How low can the lattice energy of rigid-ion Li₄I₂O be, over all crystal structures?

Ions are modelled as classical hard spheres with central point charges: Li⁺ of radius 0.75 Å, I⁻ of radius 2.2 Å and O²⁻ of radius 1.4 Å. Two ions that don't overlap have the energy Z_i Z_j/r, with r in Å, so the unit is e²/(4πε₀ Å), about 14.4 eV. The radii only define a model, which needn't reproduce a real compound. Bound E₀, the infimum of the Ewald energy per formula unit over all periodic arrangements with the composition Li₄I₂O, at any density and with any cell.

Bounds are rounded outwards (lower ones down, upper ones up), and the separate crystals' energies up. Gaps come from the printed bounds, as does the final percentage saved, which is rounded up.

Onsager spreads each charge over its ion's surface. By Newton's theorem no pair energy changes, and the total with the self-energies Z²/(2R) is a nonnegative field energy. So E₀ ≥ −(4/0.75 + 2/2.2 + 4/1.4)/2 ≈ −(5.3333 + 0.9091 + 2.8571)/2 ≥ −4.55. Shells of like sign may overlap, since that only lowers their repulsion. So the cations' shells can grow by δ if the anions' shrink by δ. The best δ solves 4/(0.75 + δ)² = 2/(2.2 − δ)² + 4/(1.4 − δ)², and δ = 0.28 gives E₀ ≥ −(4/1.03 + 2/1.92 + 4/1.12)/2 ≈ −(3.8835 + 1.0417 + 3.5714)/2 ≥ −4.249.

The contact distances are Li–Li 1.5, Li–I 2.95, Li–O 2.15, I–I 4.4, I–O 3.6, O–O 2.8, and the radius ratios are 0.34 and 0.54. Each structure type (or its antitype) below has its free parameters tuned within a range and is shrunk until ions touch. Only the nearest shells are listed.
type | I around Li | O around Li | touching, to 0.5% | volume (Å³) | E, at most
K₂NiF₄ (c/a = 3.42) | 4 at 3.12, 0.5 at 3.18 | 0.5 at 2.15, 1 at 2.21 | Li–O, I–I | 147 | −3.385
spinel | 3 at 3.31, 3 at 5.29 | 1 at 2.37, 3 at 5.11 | I–I | 241 | −2.931
The first is I4/mmm with a = 4.412 and c/a = 3.415, I at (0, 0, 0.354), O at (0, 0, 0), Li at (0, 1/2, 0) and (0, 0, 0.143). Separate crystals, 2 LiI (rock salt type, −0.5616 each) + Li₂O (fluorite type, −2.3436), give −3.466, which is lower.
The K₂NiF₄ type lies 0.864 above the better smearing bound. No shells overlap in it, so all of that is field energy.

More generally, replace each pair energy by a smooth h_ij(r) that is no larger beyond contact. If the matrix of Fourier transforms ĥ_ij(k) is positive semidefinite, the sum of h over all pairs and self-pairs is a sum of squares over k, so E₀ ≥ −[4h_LiLi(0) + 2h_II(0) + h_OO(0)]/2. A semidefinite program takes h_ij as a Gaussian-smoothed pair energy plus a polynomial in r² times a Gaussian, and interval arithmetic verifies it. Its dual is the relaxed optimum, a set of neighbour shells (uncertified, and counted only above 0.02 neighbours) that no crystal need have. Gaps are relative to the best lattice energy found.
method | I touching Li | O touching Li | h_LiLi(0), h_II(0), h_OO(0) | lower bound | gap | seconds (per Gaussian width)
ionic radii | – | – | 1.333, 0.455, 2.857 | −4.55 | 31% | –
shifted radii | – | – | 0.971, 0.521, 3.571 | −4.249 | 23% | –
degree 3 | 4.68 | 3.78 | 0.873, 0.536, 3.262 | −3.913 | 13% | 0.6
degree 7 | 2.41 | 3.41 | 0.8575, 0.4821, 3.2235 | −3.809 | 9.9% | 1.2
degree 15 | 2.32 | 3.37 | 0.8578, 0.4767, 3.2147 | −3.800 | 9.6% | 2.2
degree 23 | 2.32 | 3.37 | 0.858, 0.477, 3.214 | −3.800 | 9.6% | 5.2
So −3.800 ≤ E₀ ≤ −3.466.

nearest shells | relaxed optimum | K₂NiF₄ type
Li around Li | 9.69 at 2.71, 14.9 at 4.07 | 6 at 3.08–3.12, 0.5 at 4.31
I around Li | 2.32 at 2.95, 6.05 at 5.09 | 4 at 3.12, 0.5 at 3.18
O around Li | 3.37 at 2.15, 9.77 at 4.16 | 0.5 at 2.15, 1 at 2.21
I around I | 4.39 at 7.42, 11.9 at 8.31 | 9 at 4.40–4.42, 8 at 6.23–6.24
O around I | 3.47 at 3.81, 2.67 at 5.11 | 4 at 3.82, 1 at 5.33
O around O | 9 at 2.89, 9.53 at 4.19 | 4 at 4.41, 4 at 6.24
Without the hard cores between like charges, the gap grows by less than a hundredth of itself.

So forming Li₄I₂O from the separate crystals above can save at most 9.7% of their lattice energy.